Raising a lower bound for paired electrons, one operator at a time: 6 electrons in 6 orbitals of methaneselenol with its C–Se–H6 angle at 165°

Methaneselenol (CH₄Se, SMILES C[SeH]), with its C–Se–H6 angle set to 165°. Bond lengths in Å: C–Se 1.96; C–H4 1.09; Se–H6 1.45. We keep 6 electrons in 6 delocalized RHF/def2-SVP orbitals, named by their main parts, and freeze the other 38. Filled in the mean field: 1 = σ(C–H4) + σ(Se–H6) + σ(C–Se), 2 = σ(C–H4) − σ(Se–H6), 3 = σ(C–H4) + σ(Se–H6) − σ(C–Se). Empty: 4 = σ*(C–Se) − σ*(Se–H6), 5 = σ*(C–Se) + σ*(Se–H6), 6 = σ*(C–H4).

We keep only the states in which every orbital is empty or holds a pair (seniority zero), so that each orbital is a pseudospin. Let b_p remove the pair from orbital p, and n_p = b_p†b_p. Operators on different orbitals commute, b_p b_p = 0 and b_p b_p† = 1 − n_p. Then H = Σ ε_p n_p + Σ_(p<q) [V_pq n_p n_q + K_pq (b_p†b_q + b_q†b_p)], where ε is the energy of a pair, V the repulsion of two pairs and K the exchange integral. It is defined by these rounded values, in millihartree, and any others are zero.
ε1 = −4605, ε2 = −4315, ε3 = −4104, ε4 = −3400, ε5 = −2633, ε6 = −2459
V12 = 1221, V13 = 1369, V14 = 1385, V15 = 1380, V16 = 1493, V23 = 1223, V24 = 1306, V25 = 1343, V26 = 1434, V34 = 1327, V35 = 1389, V36 = 1312, V45 = 1309, V46 = 1239, V56 = 1099
K12 = 148, K13 = 79, K14 = 60, K15 = 35, K16 = 46, K23 = 107, K24 = 51, K25 = 35, K26 = 69, K34 = 83, K35 = 58, K36 = 44, K45 = 128, K46 = 19, K56 = 14

E₀ is the lowest energy of this H for 3 pairs. Leaving out states can only raise the energy, so a lower bound for this H is not one for the whole active space. ⟨H⟩ is linear in the moments, the expectation values of normal-ordered products. As H is real, we can take the state to be real, so that a product and its adjoint have the same moment. Minimizing ⟨H⟩ over all values of the moments that meet a chosen set of necessary conditions is a semidefinite program, and gives a lower bound (the moment or sum-of-squares hierarchy, or bootstrap).

The conditions that we impose are:
- Products of occupations have the moments of some probability distribution over determinants with 3 pairs. Any other moment has the box bounds ±0.5.
- The square O†O has ⟨O†O⟩ ≥ 0 for every real combination O of the operators in a chosen basis, so that their moment matrix ⟨A†B⟩ is positive semidefinite. The basis can hold products of b, b† and n on up to two orbitals. The matrix has a block for each change in the number of pairs: b (with nb), b† (with nb†), b†b (with 1, n and nn), bb and b†b†. A moment enters the program when it first appears in H or in a condition, so a larger basis can bring new unknowns. So we test a candidate on the known part of its matrix, leaving out the operators whose products with it are new moments.

This H is small enough to diagonalize, so we do that first. To make a trial state, we take the main kets of the exact lowest state, and optimize and round their amplitudes. This trial state, which we don't normalize, gives an upper bound. Its kets list the orbitals that hold a pair.
ψ = 200|1 2 3⟩ − 18|1 2 4⟩ − 7|2 3 4⟩ − 6|1 3 4⟩ − 6|1 3 6⟩ − 5|1 2 5⟩ − 4|1 2 6⟩ − 3|1 3 5⟩ − 3|2 3 6⟩ − 2|2 3 5⟩
Its energy is U ≈ −9228.053, and its correlation energy, counted from its first ket, is 17.1. The orbitals hold 2.00, 2.00, 1.98, 0.02, 0.00 and 0.00 electrons. By the gap we mean U minus the lower bound, and by a gain or loss a rise or fall of the lower bound. We also use E₀ to judge our progress and decide when to stop.

We start with these operators in the basis:
Block b: b1, b2, b3, b4, b5, b6
Block b†: b1†, b2†, b3†, b4†, b5†, b6†
The bound is then −9229.455.

At each step we look for single operators or small groups that would rule out the current minimizer, and shortlist them, mainly by cheap estimates that use ψ. We try each candidate by solving again, and keep the one that raises the bound most per operator. Those that we show or work through are picked afterwards: the winner, and a sample that favours large gains and violations. Choices are made before rounding, and ties or very near ties are broken arbitrarily. Gains, losses and computed bounds follow from the rounded gaps, so a very small gain or loss shows as zero. Moments, matrix entries, weights and other diagnostics are each rounded from unrounded values, so they can disagree in the last digits, or show as zero when small. Numbers are computed in floating point unless they are called proved. Proved bounds are rounded outwards, and the windows between them come from the printed numbers, as do percentages. By the minimizer we mean the optimal moments, taken near their analytic centre if they aren't unique.

The dual solution is a certificate: it writes ⟨H⟩ as the bound plus nonnegative terms, such as weighted squares. A term's slack is its value in ψ, so the slacks add up to the gap and show where the bound, or ψ, falls short. In a tight certificate, an operator's square can therefore have a large weight only if the operator nearly annihilates ψ. A certificate's split into squares isn't unique, so squares that we quote in different places can come from different splits. If a square averages to −v at the minimizer, forcing it up to zero should raise the bound by about kv²/2, where k is its stiffness. A new operator often gains more than that, since it allows other squares too. One extra solve gives the stiffness of every square: 1/k = gᵀ(∇²Φ)⁻¹g, where g is the gradient of that average with respect to the independent moments, and Φ = −μ Σ log det is the interior-point solver's barrier, summed over the blocks and scalar inequalities, at the central path's point with μ = gap/200.

Step 1. The gap is 1.402. We try 18 candidates, and show 9.
Slack in each block or other part of the certificate, leaving out any that rounds to zero: determinants 0.92, b 0.15, b† 0.33.
Terms with most slack, taking at most one from each block: the square of b3† + 0.98 b1† + 0.7 b2† + 0.15 b4† + … with weight 470 has 0.29; 306⟨n1n3n6⟩ has 0.27; 362⟨n1n2n5⟩ has 0.22.
The off-diagonal moments that lower the minimizer's energy most, relative to ψ, are ⟨b3†b5⟩ = −0.035 (−0.025 in ψ; coefficient 116 in ⟨H⟩, counting every term with this moment), ⟨b1†b6⟩ = −0.020 (−0.015 in ψ; coefficient 92 in ⟨H⟩) and ⟨b2†b6⟩ = −0.0329 (−0.0296 in ψ; coefficient 138 in ⟨H⟩).
add | lowest eigenvector of the enlarged matrix | eigenvalue −v | eigenvector's square in ψ | k | kv²/2 | gain
b2†b1, n2, n1n2 | 0.7 b2†b1 − 0.5 n2 + 0.5 n1n2 | −0.0014 | 0.00022 | 1000000 | 1.0 | 0.583
n4, b4†b5 | 0.9 b4†b5 − 0.3 n4 | −0.0015 | 0.00007 | 650000 | 0.73 | 0.365
n4b5 | 0.8 b5 − 0.5 n4b5 − 0.3 b4 | −0.0010 | 0.00007 | 1500000 | 0.75 | 0.365
n4b6 | 0.8 b6 − 0.6 n4b6 − 0.3 b4 | −0.00079 | 0.00031 | 1900000 | 0.59 | 0.322
n1b2† | 0.7 n1b2† − 0.6 b1† + 0.3 b2† | −0.0015 | 0.00075 | 490000 | 0.55 | 0.500
n1b2†, n2b1† | 0.6 n2b1† − 0.6 n1b2† + 0.4 b1† − 0.4 b2† | −0.0031 | 0.00025 | 210000 | 1.0 | 0.583
n1b3† | 0.9 b1† − 0.4 n1b3† − 0.06 b3† | −0.00028 | 0.00017 | 3200000 | 0.13 | 0.120
n3b1† | 0.8 n3b1† − 0.5 b3† + 0.4 b1† | −0.0020 | 0.00008 | 230000 | 0.46 | 0.347
n3b2† | 0.8 n3b2† − 0.4 b3† + 0.4 b2† | −0.0014 | 0.00081 | 180000 | 0.18 | 0.195
We keep n1b2†. The new certificate has n1b2† in the square of n1b2† − 0.86 b1†, with weight 368.

Step 2. The gap is 0.902. We try 23 candidates, and show 8.
Terms with most slack: the square of b1† + 0.7 b3† + 0.69 b2† − 0.46 n1b2† + … with weight 594 has 0.22; 156⟨n1n3n6⟩ has 0.14; 299⟨n1n2n6⟩ has 0.12.
Off the diagonal, the energy is lowered most by ⟨b2†b6⟩ = −0.035 (−0.030 in ψ; coefficient 138 in ⟨H⟩), ⟨b3†b5⟩ = −0.031 (−0.025 in ψ; coefficient 116 in ⟨H⟩), ⟨b1†b4⟩ = −0.040 (−0.035 in ψ; coefficient 120 in ⟨H⟩) and ⟨b3†b6⟩ = −0.0224 (−0.0197 in ψ; coefficient 88 in ⟨H⟩).
The minimizer has ⟨n3⟩ = 0.9906, ⟨n2n3⟩ = 0.9905 and ⟨b2†b3⟩ = 0.0035. For O = n3b2† − 0.3 b3†,
⟨O†O⟩ = [⟨n3⟩ − ⟨n2n3⟩] + 0.09[1 − ⟨n3⟩] − 0.6⟨b2†b3⟩ = 0.00010 + 0.00085 − 0.00210 = −0.00115, against 0.00063 in ψ.
Adding n3b2† would bring in 4 new moments, and give the enlarged matrix the lowest eigenvalue −0.0017, whose eigenvector's square has stiffness 130000, which suggests a gain of 0.19. It gains 0.120.
Other candidates:
add | eigenvector | −v | in ψ | k | kv²/2 | gain
n1, b2†b3, n1n3 | 0.9 b2†b3 − 0.3 n1 + 0.3 n1n3 | −0.0011 | 0.00047 | 430000 | 0.26 | 0.187
b1†b2, b1†b6 | 0.7 b1†b6 + 0.7 b1†b2 | −0.021 | 0.0009 | 1100 | 0.24 | 0.128
n1b2 | 0.6 b6 + 0.5 b2 − 0.5 n1b2 − 0.3 b4 + … | −0.017 | 0.0004 | 2400 | 0.35 | 0.139
n6b5 | 0.7 b5 − 0.5 n6b5 − 0.4 b6 | −0.00048 | 0.00010 | 1700000 | 0.20 | 0.117
n1b4† | 0.7 b2† + 0.5 n1b4† − 0.5 b4† − 0.05 b1† + … | −0.0063 | 0.00049 | 11000 | 0.22 | 0.095
n1b6† | 0.7 b2† + 0.5 b6† − 0.5 n1b6† − 0.05 b1† + … | −0.015 | 0.0008 | 2300 | 0.26 | 0.128
b1†b2†, b1†b4† | 0.7 b1†b4† − 0.7 b1†b2† | −0.0093 | 0.00017 | 5400 | 0.23 | 0.095
We keep n1b2. The new certificate has n1b2 in the square of b6 + 0.25 b5 + 0.06 b4 − 0.005 n1b2 + …, with weight 830.

Step 3. The gap is 0.763. We try 16 candidates, and show 9.
Slack by part: determinants 0.47, b 0.10, b† 0.19.
The minimizer has ⟨n5n6⟩ = 0.00136 (0.0000 in ψ), ⟨n5⟩ = 0.0014, ⟨n6⟩ = 0.0018 and ⟨b5†b6⟩ = 0.0014. For O = b5 − 0.7 n6b5 − 0.6 b6,
⟨O†O⟩ = ⟨n5⟩ + 0.49⟨n5n6⟩ + 0.36⟨n6⟩ − 1.4⟨n5n6⟩ − 1.2⟨b5†b6⟩ = 0.00140 + 0.00067 + 0.00065 − 0.00190 − 0.00168 = −0.00086, against 0.00018 in ψ.
Adding n6b5 would bring in 5 new moments, and give eigenvalue −0.00049 and stiffness 1600000, so we expect 0.19. It gains 0.103.
Other candidates:
add | eigenvector | −v | in ψ | k | kv²/2 | gain
n2, b2†b3, n2n3 | 0.9 b2†b3 − 0.3 n2 + 0.3 n2n3 | −0.0012 | 0.00043 | 370000 | 0.27 | 0.145
b3†b2, n3, n2n3 | 0.7 n3 − 0.7 n2n3 − 0.3 b3†b2 | −0.00072 | 0.00025 | 910000 | 0.24 | 0.145
b6†b5, n6 | 0.9 b6†b5 − 0.5 n6 | −0.00076 | 0.00015 | 690000 | 0.20 | 0.103
n1b3, n2b3, n3b2 | 0.7 n2b3 − 0.6 b3 − 0.3 n3b2 + 0.2 b2 + … | −0.00075 | 0.00032 | 810000 | 0.23 | 0.161
n6b1† | n6b1† + 0.2 b1† + … | −0.00040 | 0.000059 | 470000 | 0.038 | 0.028
n3b2† | 0.8 n3b2† − 0.4 b3† + 0.3 n1b2† + 0.3 b2† | −0.0017 | 0.0011 | 130000 | 0.19 | 0.135
n4b2† | n4b2† + 0.09 n1b2† + 0.07 b2† + 0.03 b4† | −0.00025 | 0.000037 | 130000 | 0.004 | 0.006
n5b6†, n6b5† | 0.8 n5b6† − 0.7 n6b5† | −0.0012 | 0.00011 | 320000 | 0.23 | 0.117
We keep n3b2†. The new certificate has n3b2† in the square of n3b2† − 0.38 b3† + 0.12 n1b2† − 0.12 b2†, with weight 129.

Step 4. The gap is 0.628. We try 26 candidates, and show 8.
Terms with most slack: the square of b1† + 0.96 b3† + 0.77 b2† − 0.18 n3b2† + … with weight 460 has 0.16; 212⟨n1n2n6⟩ has 0.08; 135⟨n1n2n5⟩ has 0.08.
Off the diagonal, the energy is lowered most by ⟨b3†b5⟩ = −0.030 (−0.025 in ψ; coefficient 116 in ⟨H⟩), ⟨b1†b4⟩ = −0.0371 (−0.0346 in ψ; coefficient 120 in ⟨H⟩), ⟨b1†b6⟩ = −0.0178 (−0.0148 in ψ; coefficient 92 in ⟨H⟩) and ⟨b1†b5⟩ = −0.014 (−0.010 in ψ; coefficient 70 in ⟨H⟩).
The minimizer has ⟨n5n6⟩ = 0.0013 (0.0000 in ψ), ⟨n5⟩ = 0.0013, ⟨n6⟩ = 0.0017 and ⟨b5†b6⟩ = 0.0013. For O = b6†b5 − 0.5 n6,
⟨O†O⟩ = [⟨n5⟩ − ⟨n5n6⟩] + 0.25⟨n6⟩ − ⟨b5†b6⟩ = 0.00000 + 0.00043 − 0.00130 = −0.00087, against 0.00023 in ψ.
Adding b6†b5 and n6 would give eigenvalue −0.00071 and stiffness 1100000, so we expect 0.28. They gain 0.107.
Other candidates:
add | eigenvector | −v | in ψ | k | kv²/2 | gain
n1b6 | 0.9 n1b6 + 0.4 b6 + … | −0.00052 | 0.00068 | 350000 | 0.047 | 0.025
n3b2 | 0.7 b6 − 0.5 n3b2 + 0.3 n1b2 + 0.3 b2 + … | −0.017 | 0.0028 | 2400 | 0.35 | 0.075
n1b3† | 0.7 n3b2† + 0.5 b1† − 0.5 n1b3† − 0.1 b3† + … | −0.00029 | 0.00050 | 1800000 | 0.076 | 0.102
n3b1† | 0.8 n3b1† + 0.5 b1† − 0.4 b3† − 0.1 n3b2† + … | −0.0014 | <0.00001 | 180000 | 0.18 | 0.124
n6b2† | n6b2† + 0.2 b2† + 0.2 n1b2† − 0.1 n3b2† + … | −0.00050 | 0.00012 | 380000 | 0.048 | 0.032
n3b6† | 0.7 b2† + 0.5 b6† − 0.5 n3b6† − 0.1 b3† + … | −0.014 | 0.0023 | 2800 | 0.27 | 0.064
b2†b3†, b3†b6† | 0.8 b2†b3† + 0.7 b3†b6† | −0.019 | 0.0037 | 1400 | 0.25 | 0.064
We keep n3b1†. The new certificate has n3b1† in the square of n3b1† − 0.5 b3† + 0.37 n3b2† − 0.22 b1† + …, with weight 368.

Step 5. The gap is 0.504. We try 28 candidates, and show 6.
The minimizer has ⟨n3b2†b6⟩ = −0.007 (−0.030 in ψ; coefficient 0 in ⟨H⟩), ⟨n2⟩ = 0.998, ⟨n3⟩ = 0.991, ⟨n6⟩ = 0.002, ⟨n3n6⟩ = 0.001 and ⟨b2†b6⟩ = −0.033. For O = b2† + 0.7 b6† − 0.65 n3b6†,
⟨O†O⟩ = [1 − ⟨n2⟩] + 0.49[1 − ⟨n6⟩] + 0.4225[⟨n3⟩ − ⟨n3n6⟩] + 1.4⟨b2†b6⟩ − 1.3⟨n3b2†b6⟩ − 0.91[⟨n3⟩ − ⟨n3n6⟩] = 0.002 + 0.489 + 0.418 − 0.046 + 0.009 − 0.901 = −0.029, against 0.0057 in ψ.
Adding n3b6† would bring in the new moments ⟨n1n3b2†b6⟩, ⟨n3b4†b6⟩ and ⟨n3b5†b6⟩, and give eigenvalue −0.017 and stiffness 4600, so we expect 0.66, except that a gain can't exceed the gap. It gains 0.198.
Other candidates:
add | eigenvector | −v | in ψ | k | kv²/2 | gain
b3†b2, b3†b6 | 0.8 b3†b6 + 0.7 b3†b2 | −0.022 | 0.0041 | 2400 | 0.58 | 0.198
n3b2 | 0.7 b6 − 0.5 n3b2 + 0.3 b2 + 0.3 n1b2 + … | −0.019 | 0.0028 | 4100 | 0.74 | 0.219
n1b6†, n6b2†, n3b6† | 0.6 n3b6† − 0.5 n6b2† − 0.5 b2† − 0.3 b6† + … | −0.026 | 0.0033 | 1800 | 0.61 | 0.198
n2b6†, n6b2†, n3b6† | 0.6 n3b6† − 0.5 n6b2† − 0.5 b2† − 0.3 b6† + … | −0.026 | 0.0032 | 1800 | 0.61 | 0.198
b2†b3†, b3†b6† | 0.8 b2†b3† + 0.7 b3†b6† | −0.022 | 0.0037 | 2400 | 0.58 | 0.198
We keep n3b2.

Step 6. The gap is 0.285. We try 25 candidates, and show 10.
Terms with most slack: the square of b2† + 0.94 b1† + 0.87 b3† + 0.14 b4† + … with weight 444 has 0.10; the square of b6 + 0.89 b5 + 0.28 b4 + 0.07 b3 + … with weight 584 has 0.08.
The minimizer has ⟨n3n5⟩ = 0.00001 (0.00032 in ψ), ⟨n1n3⟩ = 0.99, ⟨n2n3⟩ = 0.99, ⟨n3b1†b2⟩ = 0.00, ⟨n3b1†b5⟩ = −0.013 and ⟨n3b2†b5⟩ = −0.013. For O = b3b5 + 0.01 b1b3 + 0.01 b2b3,
⟨O†O⟩ = ⟨n3n5⟩ + 0.0001⟨n1n3⟩ + 0.0001⟨n2n3⟩ + 0.02⟨n3b1†b5⟩ + 0.02⟨n3b2†b5⟩ + 0.0002⟨n3b1†b2⟩ = 0.00001 + 0.00010 + 0.00010 − 0.00026 − 0.00026 + 0.00000 = −0.00031, against 0.000025 in ψ.
Adding b1b3, b2b3 and b3b5 would give eigenvalue −0.00034 and stiffness 380000, so we expect 0.022. They gain 0.008.
Other candidates:
add | eigenvector | −v | in ψ | k | kv²/2 | gain
b2†b4, n2n3 | b2†b4 + 0.03 n2n3 | −0.00054 | 0.000003 | 150000 | 0.022 | 0.010
n3, b3†b6 | b3†b6 + 0.021 n3 | −0.00040 | 0.000002 | 1700000 | 0.14 | 0.053
n2b4 | 0.7 b4 − 0.7 n2b4 + … | −0.00028 | 0.000006 | 570000 | 0.022 | 0.010
n3b5 | 0.9 n3b5 + 0.5 b5 + … | −0.00054 | 0.000034 | 160000 | 0.023 | 0.008
n3b6 | 0.9 b6 − 0.5 n3b6 + 0.03 b2 + … | −0.00026 | 0.000013 | 4500000 | 0.15 | 0.055
n1b4† | 0.6 b2† − 0.5 n1b4† + 0.5 b4† − 0.4 n1b2† + … | −0.000038 | 0.000085 | 480000 | <0.001 | 0.000
n6b1† | n6b1† + 0.08 b1† + 0.08 n3b1† + … | −0.00033 | 0.000048 | 120000 | 0.007 | 0.005
n4b2† | n4b2† + 0.1 n3b2† + 0.1 b2† + 0.1 n1b2† + … | −0.00077 | 0.00020 | 49000 | 0.015 | 0.010
n6b3† | n6b3† + 0.04 b3† + … | −0.00042 | 0.000022 | 1500000 | 0.13 | 0.053
We keep n3b6.

With 6 operators added, the bound is −9228.283 and the gap is 0.230. We stop here, because little is left to gain in this way.

Gains from completing one block: b†b → 0.058; b → 0.057; b† → 0.056; bb → 0.013; b†b† → 0.000.
Putting every allowed operator into the basis would leave a gap of 0.172.

To see which of the first 5 choices still matter, we take each out of the final basis in turn:
operators | gain when added | loss if removed now
n1b2† | 0.500 | 0.581
n1b2 | 0.139 | 0.163
n3b2† | 0.135 | 0.331
n3b1† | 0.124 | 0.225
n3b2 | 0.219 | 0.210

A cheaper search takes the candidate with the highest score per operator at each step, without trying the others. Let −v be the lowest eigenvalue that the candidate's block would have at the minimizer, and s the average in ψ of that eigenvector's square. From the same start, each score picks up to 6 operators, and stops sooner if it finds no candidate that fits. These are its picks, and the gap after each:
By the violation v: n3b1† → 1.055; n3b1 → 1.016; n1b2† → 0.799; n1b2 → 0.744; n3b2† → 0.357; n3b2 → 0.274.
By the relative violation v/(v + s): n3b1† → 1.055; n1b4 → 1.031; n6b3† → 0.971; n6b1† → 0.876; n6b3 → 0.644; n6b5 → 0.517.
By their product v²/(v + s): n3b1† → 1.055; n3b1 → 1.016; n1b2† and n2b1† → 0.770; n1b2 → 0.744; n3b2† → 0.357.
By the estimate kv²/2, capped at gap × v/(v + s): n4b5 → 1.037; n2b1† → 0.826; n6b5 → 0.649; n4b6 → 0.475; n2b1 → 0.410; n6b5† → 0.371.
The search above left 0.230 after 6 operators.

The sum-of-squares certificate for the conditions that we chose, rounded to rational numbers and verified in exact arithmetic, proves E₀ ≥ −9228.283. These are some of its main squares:
weight | operator | slack
1318 | b6 − 0.06 n3b6 + 0.03 b2 + … | 0.040
939 | b5 + 0.13 b4 + 0.04 b3 + … | 0.039
762 | b1† + 0.47 b2† − 0.27 n1b2† + 0.27 b3† + … | 0.050
611 | b3† − 0.39 n3b2† + 0.36 b2† − 0.19 n3b1† + … | 0.035
210 | n1b2† + 0.74 n3b2† + 0.36 b2† + 0.06 b6† + … | 0.027
131 | b4 + 0.09 b3 − 0.07 b2 + 0.07 n3b2 + … | 0.008
To see why b6 and b2 go together, note that b6|1 3 6⟩ = b2|1 2 3⟩. These kets have amplitudes −6 and 200 in ψ, so they cancel in b6 + 0.03 b2. Its square averages to 0.00063 in ψ, against 0.0015 for b6 alone.
Note that b5|1 2 5⟩ = b3|1 2 3⟩. These kets have amplitudes −5 and 200 in ψ, so they cancel in b5 + 0.025 b3. Its square averages to 0.00032 in ψ, against 0.00094 for b5 alone.
Note that n1b2†|1 3 6⟩ = b6†|1 2 3⟩. These kets have amplitudes −6 and 200 in ψ, so they cancel in n1b2† + 0.03 b6†. Its square averages to 0.0011 in ψ, against 0.0020 for n1b2† alone.

With the trial state, we have proved −9228.283 ≤ E₀ ≤ −9228.052, a window of 0.231, or 1.4% of ψ's correlation energy. Our earlier diagonalization gave E₀ ≈ −9228.225, so the lower bound is off by 0.058 and the upper by 0.173.